A strict-correlation bound on the ground state of three electrons hopping on 8 sites of a square lattice

A finite lattice model has three spin-polarized electrons, at most one per site. The sites are A (0,0), B (2,0), C (0,1), D (1,1), E (2,1), F (0,2), G (1,2), H (2,2):

  A   B
  C D E
  F G H

The Coulomb pair energy 60/r is rounded to w = 60, 42, 30, 27, 21 at squared distances r² = 1, 2, 4, 5, 8. A neutralizing background, −(3/8)Σ_j w_ij, gives the rounded site energies v = A −89, B −89, C −115, D −131, E −115, F −101, G −119, H −101. With n_i counting the particles on site i, the Hamiltonian is Ĥ = T + Σ v_i n_i + W, where W is the total repulsion and T hops with amplitude −t = −10 along the bonds AC, BE, CD, CF, DE, DG, EH, FG, GH. E₀ is its lowest eigenvalue.

Bounds are rounded outwards (lower ones down, upper ones up). Gaps come from the printed numbers.

The pair energies are
   B  C  D  E  F  G  H
A 30 60 42 27 30 27 21
B    27 42 60 21 27 30
C       60 30 60 42 27
D          60 42 60 42
E             27 42 60
F                60 30
G                   60

Upper bounds. Without hopping, the best configuration (list of occupied sites) is CEG, with repulsion 30 + 42 + 42 = 114 and site energy −349, so E₀ ≤ −235. A trial vector from diagonalizing 56 states gives E₀ ≤ −264.95, with ⟨n⟩ = A 0.25, B 0.25, C 0.67, D 0.12, E 0.67, F 0.15, G 0.74, H 0.15. Gaps are relative to the 29.95 that hopping gains.

Lower bounds. For any potential u, Ĥ = (T + Σ (v_i + u_i) n_i) + (W − Σ u_i n_i). The first part describes free fermions, and is at least the sum of its lowest filled levels, which are rounded down here. The second is classical, and is at least its minimum over the 56 configurations.
1. Take u = 0. The filled levels sum to −145.15 − 122.61 − 121.50 = −389.26. The classical minimum is 81, at ABF (tied with ABH, AFH and BFH). So E₀ ≥ −308.26 (gap 145%).
2. Take u = −v, which leaves bare hopping. The filled levels sum to −25.25 − 14.15 − 7.93 = −47.33. The classical minimum is 114 − 349 = −235, at CEG. So E₀ ≥ −282.33 (gap 58%).
3. Take the mean field of the trial occupations, Σ_{j≠i} w_ij ⟨n_j⟩, rounded and shifted: u = (5, 5, 0, 65, 0, 32, 2, 32). The filled levels sum to −126.98 − 119.77 − 117.81 = −364.56. The classical minimum is 114 − 129 = −15, at DFH. So E₀ ≥ −379.56 (gap 383%).
4. Maximize over u, which is Kohn–Sham theory with the strictly correlated functional, and round: u = (0, 0, 18, 39, 18, 9, 21, 9). The filled levels sum to −120.00 − 108.31 − 102.61 = −330.92. The classical minimum is 105 − 48 = 57, at ADH (tied with AEF, AEG, BCG, BCH, BDF, CEG and DFH). So E₀ ≥ −273.92 (gap 30%).

Before u is rounded, mixtures of the free ground states and of the classical minima share one density, A 0.18, B 0.18, C 0.61, D 0.23, E 0.61, F 0.26, G 0.64, H 0.26 (uncertified; rounding makes them total 2.97). The determinant of the filled levels is itself a trial state, with energy at most −260.5. The gap of 8.97 has two sources: the trial vector lies 2.89 above step 4's sum of levels and 6.08 above its classical minimum. Eight of the vector's likeliest configurations are
configuration | repulsion W | Σu | W − Σu above its minimum | probability
CEG | 30 + 42 + 42 = 114 | 57 | 0 | 0.349
AEG | 27 + 27 + 42 = 96 | 39 | 0 | 0.122
BCG | 27 + 27 + 42 = 96 | 39 | 0 | 0.122
CEF | 30 + 60 + 27 = 117 | 45 | 15 | 0.040
CEH | 30 + 27 + 60 = 117 | 45 | 15 | 0.040
AEF | 27 + 30 + 27 = 84 | 27 | 0 | 0.034
BCH | 27 + 30 + 27 = 84 | 27 | 0 | 0.034
ABG | 30 + 27 + 27 = 84 | 21 | 6 | 0.030

Changing the hopping, with u optimized anew and each gap relative to that hopping's gain:
t | E₀ ≥, with u = 0 | E₀ ≥, best u | E₀ ≤ | gap
1 | −284.4 | −236.36 | −235.51 | 167%
3 | −287.0 | −243.11 | −239.21 | 93%
10 | −308.3 | −273.92 | −264.95 | 30%
30 | −394.0 | −367.58 | −355.71 | 9.8%
100 | −720.4 | −698.37 | −685.16 | 2.9%